Thermal magnetization of the spin-½ transverse-field Ising model on the prismatic pentagonal lattice with two types of bond at T = 6

The infinite prismatic pentagonal lattice has sites A, B and C in each cell (x,y). With a bare letter meaning cell 0, the bonds of type 1 are the translates of A–C(0,−1), B–C and C–C(1,0); those of type 2 are the translates of A–B and A–B(−1,0). Each site has Pauli matrices X, Y, Z, and H is the sum of XᵢXⱼ over bonds of type 1, −(1/2) XᵢXⱼ over bonds of type 2 and −2 Zᵢ over sites. Bound ⟨Z₁⟩, where spin 1 is on A, in any equilibrium state at temperature T = 6 that has all of H's symmetries.

Bounds are rounded outwards (lower ones down, upper ones up), unless marked "about". Gaps come from the printed numbers.

In equilibrium no local operator a can lower the free energy, which gives the energy–entropy balance ⟨a†[H,a]⟩/T ≥ ⟨a†a⟩ ln(⟨a†a⟩/⟨aa†⟩). The right side is convex, and so at least its tangent (1 + t)⟨a†a⟩ − c⟨aa†⟩ whenever c ≥ eᵗ.

Number the nearby sites 2 = C(0,−1), 3 = B, 4 = B(−1,0), 5 = B(0,−1), 6 = C(1,−1), 7 = C(−1,−1). Then [H, X₁] = −4iY₁ and [H, Z₁] = −2iY₁X₂ + iY₁X₃ + iY₁X₄, and so on. Symmetry, with complex conjugation, reduces the averages needed below to m₁ = ⟨Z₁⟩, m₂ = ⟨X₁X₂⟩ and m₃ = ⟨X₁X₃⟩. Each inequality is scaled to whole numbers.

For a lower bound:
a = X₁ + iY₁ has ⟨a†a⟩ = 2 − 2m₁, ⟨aa†⟩ = 2 + 2m₁ and ⟨a†[H,a]⟩ = −8 + 8m₁ − 2m₂ + 2m₃, and with t = −1/4, c = 11/14 gives −53 + 185m₁ − 14m₂ + 14m₃ ≥ 0.
As no m exceeds 1 in size, m₁ ≥ 5/37, about 0.135.

For an upper bound:
a = X₁ − iY₁ has ⟨a†a⟩ = 2 + 2m₁, ⟨aa†⟩ = 2 − 2m₁ and ⟨a†[H,a]⟩ = 8 + 8m₁ − 2m₂ + 2m₃, and with t = 1, c = 11/4 gives 17 − 49m₁ − 2m₂ + 2m₃ ≥ 0.
As no m exceeds 1 in size, m₁ ≤ 3/7.

Imposing this for every a on k connected sites, at 12 equally spaced t up to ±1.1, with stationarity and positive density matrices on k + 1 sites, is a semidefinite program. Gaps are relative to the last interval's midpoint, 0.315.
k | shapes of k sites | unknown averages | m₁ ≥ | m₁ ≤ | gap | time
1 | 2 | 11 | 0.199 | 0.404 | 65% | 0.2 s
2 | 3 | 55 | 0.287 | 0.336 | 16% | 0.3 s
3 | 5 | 405 | 0.300 | 0.329 | 9.2% | 8 s

At k = 3, the range is [−0.966, 0.965] without the balance inequalities, [0.300, 0.611] with only the negative t, [0.225, 0.329] with only the positive t, and [0.292, 0.335] with four t up to ±0.9. Leaving out stationarity gives [0.292, 0.333]. At other temperatures, with the t spaced to suit, it is [0.082, 0.085] at T = 24, [0.160, 0.168] at T = 12, [0.492, 0.591] at T = 3 and [0.684, 0.862] at T = 3/2.